CH₃ torsion in (E)-1,3-pentadiene: the A–E splitting

The CH₃ group of (E)-1,3-pentadiene (SMILES C=C/C=C/C), with the dihedral C–C–C–C near 180°, turns about its C–C bond. In cm⁻¹, on 2π-periodic functions,

H = −6.22 d²/dφ² + V, V = 650(1 − cos 3φ)/2 − 8(1 − cos 6φ)/2.

V was fitted to MP2/def2-TZVP energies along a relaxed scan, and F = 6.22 comes from the reduced moment of inertia; the rounded numbers define H.

H mixes the waves exp(imφ) only within a class of m modulo 3. Let E_A and E_E be the lowest levels for m ≡ 0 and m ≡ 1, and bound δ = E_E − E_A. All claims are about this model, not about experiment.

Bounds, including derived ones, are rounded outwards (lower ones down, upper ones up). Widths, ratios and the difference of two Ritz values come from the printed numbers.

With c = cos 3φ, V = 317 − 325c + 8c² ≥ 0. The positive function exp(bc) has local energy Hψ/ψ = V + 55.98(bc − b²(1 − c²)). At b = 1.54 that is 184.2378 − 238.7908c + 140.7622c², least at c = 0.848, so by Barta's inequality both levels are at least 82.96.

In plane waves the diagonal is 6.22m² + 321, and m is coupled to m ± 3 by −162.5 and to m ± 6 by 2. For E_E keep the 5 waves m = −5, −2, 1, 4, 7, whose diagonal entries are 476.5, 345.88, 327.22, 420.52, 625.78. The lowest eigenvector of this block is about (0.243, 0.581, 0.666, 0.384, 0.115), and gives E_E ≤ 92.98.

Since V ≥ 0 and E_E ≤ 93, on the omitted waves H − E_E is at least the diagonal matrix 6.22m² − 93, which is 305.08 at m = −8, 529 at m = 10, 659.62 at m = −11 and 958.18 at m = 13, and larger beyond. Eliminating them (a Schur complement) therefore takes at most Σₘ H_am H_mb/(6.22m² − 93) from the block, as a matrix in a and b. The corners lose 162.5²/305.08 + 2²/659.62 = 86.561 at m = −5 and 162.5²/529 + 2²/958.18 = 49.921 at m = 7; the off-diagonal entries beside them lose −1.07 and −0.614, and the diagonal loses 0.0131 at m = −2 and 0.00756 at m = 4. With 86.17 subtracted from its diagonal, the lowered block has the positive pivots 303.8, 173.9, 91.17, 51.27, 0.52. So E_E ≥ 86.17.

Keeping more waves of least |m| in each class gives:

waves | E_A | E_E | δ | width/final δ | time
1 | ≤ 321.0 | ≤ 327.3 | no bound | – | 2 ms
3 | [−21, 119] | [−480, 123] | [−599, 144] | 370000 | 7 ms
5 | [88.00, 92.04] | [86.17, 92.98] | [−6, 5] | 5500 | 20 ms
7 | [89.820, 89.916] | [89.78, 89.98] | [−0.14, 0.16] | 150 | 30 ms
9 | [89.8476, 89.8487] | [89.8492, 89.8520] | [0.0005, 0.0044] | 1.9 | 50 ms
11 | [89.8478523, 89.8478578] | [89.849862, 89.849881] | [0.002004, 0.002029] | 0.012 | 70 ms
13 | [89.847853159, 89.847853174] | [89.849865606, 89.849865661] | [0.002012432, 0.002012502] | 3.5×10⁻⁵ | 90 ms

With 1 wave the omitted floor, 55.98 at |m| = 3, is not above the rounded upper bound 321, so E_A has no Schur bound. Barta's bound misses E_A by 6.9, or 3400 times δ, and the Schur bound overtakes it with 5 waves. The two levels' brackets separate with 9 waves. The difference of two Ritz values is no bound: with 7 waves it is 0.064. For (E)-1,3-pentadiene the splitting is 60.331 to 60.334 MHz, 0.000324 of the free rotor's value 6.22 cm⁻¹.

Changing one thing at a time:

change | waves | E_A | δ | lower end/0.002012432
CD₃ (F = 3.55) | 17 | [68.489, 68.490] | [2.235×10⁻⁵, 2.236×10⁻⁵] | 0.0111
CT₃ (F = 2.65) | 19 | [59.391, 59.392] | [1.250×10⁻⁶, 1.251×10⁻⁶] | 0.000621
cos 6φ term dropped | 13 | [91.731, 91.732] | [0.00189278, 0.00189298] | 0.941
coefficient 650 lowered to 550 | 13 | [82.063, 82.064] | [0.005265, 0.005266] | 2.62
coefficient 650 raised to 750 | 15 | [97.037, 97.038] | [0.0008181, 0.0008182] | 0.407

Without the term in cos 6φ H is Mathieu's operator with q = 650/55.98 ≈ 11.6113. The deep-well formula 335.88·√(2/π)·q^(3/4)·exp(−4√q) gives 0.002029, which is 1.07 times the certified 0.00189278.

Gaps and ratios use the printed bounds unless stated. Intermediate decimals and uncertified values are each rounded from full precision. The final splitting is the row with 13 waves.